Positive operators on two qubits: is AB + BA ≥ 0?

X, Y, Z are Pauli matrices, and a string is a product of them. Show that A and B are nonnegative, and decide whether AB + BA ≥ 0, as it would be for numbers.
  (a) A = 5 + 3Z₁ − Z₁X₂; B = 5 + 4X₁ + Y₁Y₂
  (b) A = 6 + 4Z₁ − 2Z₁X₂; B = 6 − X₁ + 4Y₁Y₂
  (c) A = 7 − 2Z₁ − 4Z₁X₂; B = 6 − 4X₁ − 4Y₁Y₂
  (d) A = 5 + Z₁ − 4Z₁X₂; B = 4 − 3X₁ − Y₁Y₂

Bounds are rounded outwards (lower ones down, upper ones up).

(a) A sum Σ aP of mutually anticommuting strings squares to Σ a², so it is at least −√(Σ a²). Splitting the terms into such groups,
  3Z₁ − Z₁X₂ ≥ −4 (term by term)
and A ≥ 1. Likewise
  4X₁ + Y₁Y₂ ≥ −√(16 + 1) = −√17
and B ≥ 5 − √17 ≥ 0.87. If A and B commuted, that would settle it. But AB − BA = 24iY₁ − 6iX₁Y₂ − 8iY₁X₂.

Anticommuting pairs drop out of the symmetric product: AB + BA = 50 + 30Z₁ − 2X₁Z₂ − 10Z₁X₂ + 40X₁ + 10Y₁Y₂. The question is whether M = AB + BA = 50 + 2H is nonnegative, where H = 15Z₁ − X₁Z₂ − 5Z₁X₂ + 20X₁ + 5Y₁Y₂.

Take the state (unnormalized, with Z = 1 on ↑):
  2|↑↑⟩ − |↑↓⟩ − 4|↓↑⟩ + 4|↓↓⟩ on sites 1 and 2, with ⟨X₁⟩ = −24/37, ⟨Z₁⟩ = −27/37, ⟨X₁Z₂⟩ = ⟨Y₁Y₂⟩ = −8/37, ⟨Z₁X₂⟩ = 28/37
This gives ⟨H⟩ = 15·(−27/37) + 8/37 − 5·(28/37) + 20·(−24/37) + 5·(−8/37) = −1057/37 ≤ −28.5675. Then ⟨M⟩ = 50 + 2·(−1057/37) = −264/37 ≤ −7.1351, so the inequality is false. M's least eigenvalue (uncertified) is about −7.311.

(b) Grouping the terms,
  4Z₁ − 2Z₁X₂ ≥ −6 (term by term)
and A ≥ 0. Likewise
  −X₁ + 4Y₁Y₂ ≥ −√(1 + 16) = −√17
and B ≥ 6 − √17 ≥ 1.87. But AB − BA = −8iY₁ − 32iX₁Y₂ + 4iY₁X₂.

Now AB + BA = 72 + 48Z₁ − 16X₁Z₂ − 24Z₁X₂ − 12X₁ + 48Y₁Y₂. The question is whether M = AB + BA = 72 + 4H is nonnegative, where H = 12Z₁ − 4X₁Z₂ − 6Z₁X₂ − 3X₁ + 12Y₁Y₂.

Take the state:
  |↑↑⟩ + 2|↑↓⟩ − 5|↓↑⟩ + 5|↓↓⟩ on sites 1 and 2, with ⟨X₁⟩ = 2/11, ⟨Z₁⟩ = −9/11, ⟨X₁Z₂⟩ = ⟨Y₁Y₂⟩ = −6/11, ⟨Z₁X₂⟩ = 54/55
This gives ⟨H⟩ = 12·(−9/11) − 4·(−6/11) − 6·(54/55) − 3·(2/11) + 12·(−6/11) = −1134/55 ≤ −20.6181. Then ⟨M⟩ = 72 + 4·(−1134/55) = −576/55 ≤ −10.4727, so the inequality is false. M's least eigenvalue is about −10.598.

(c) Grouping the terms,
  −2Z₁ − 4Z₁X₂ ≥ −6 (term by term)
and A ≥ 1. Likewise
  −4X₁ − 4Y₁Y₂ ≥ −√(16 + 16) = −4√2
and B ≥ 6 − 4√2 ≥ 0.34. But AB − BA = 16iY₁ − 16iX₁Y₂ + 32iY₁X₂.

Now AB + BA = 84 − 24Z₁ + 32X₁Z₂ − 48Z₁X₂ − 56X₁ − 56Y₁Y₂. The question is whether M = AB + BA = 84 + 8H is nonnegative, where H = −3Z₁ + 4X₁Z₂ − 6Z₁X₂ − 7X₁ − 7Y₁Y₂.

Take the state:
  4|↑↑⟩ + 7|↑↓⟩ + 3|↓↑⟩ + 2|↓↓⟩ on sites 1 and 2, with ⟨X₁⟩ = ⟨Z₁⟩ = 2/3, ⟨X₁Z₂⟩ = −2/39, ⟨Y₁Y₂⟩ = 1/3, ⟨Z₁X₂⟩ = 22/39
This gives ⟨H⟩ = −3·(2/3) + 4·(−2/39) − 6·(22/39) − 7·(2/3) − 7·(1/3) = −491/39 ≤ −12.5897. Then ⟨M⟩ = 84 + 8·(−491/39) = −652/39 ≤ −16.7179, so the inequality is false. M's least eigenvalue is about −16.761.

(d) Grouping the terms,
  Z₁ − 4Z₁X₂ ≥ −5 (term by term)
and A ≥ 0. Likewise
  −3X₁ − Y₁Y₂ ≥ −√(9 + 1) = −√10
and B ≥ 4 − √10 ≥ 0.83. But AB − BA = −6iY₁ + 2iX₁Y₂ + 24iY₁X₂.

Now AB + BA = 40 + 8Z₁ + 8X₁Z₂ − 32Z₁X₂ − 30X₁ − 10Y₁Y₂. The question is whether M = AB + BA = 40 + 2H is nonnegative, where H = 4Z₁ + 4X₁Z₂ − 16Z₁X₂ − 15X₁ − 5Y₁Y₂.

Take the state:
  2|↑↑⟩ − 2|↑↓⟩ + 5|↓↑⟩ − 6|↓↓⟩ on sites 1 and 2, with ⟨X₁⟩ = 44/69, ⟨Z₁⟩ = −53/69, ⟨X₁Z₂⟩ = −4/69, ⟨Y₁Y₂⟩ = 4/69, ⟨Z₁X₂⟩ = 52/69
This gives ⟨H⟩ = 4·(−53/69) + 4·(−4/69) − 16·(52/69) − 15·(44/69) − 5·(4/69) = −580/23 ≤ −25.2173. Then ⟨M⟩ = 40 + 2·(−580/23) = −240/23 ≤ −10.4347, so the inequality is false. M's least eigenvalue is about −10.471.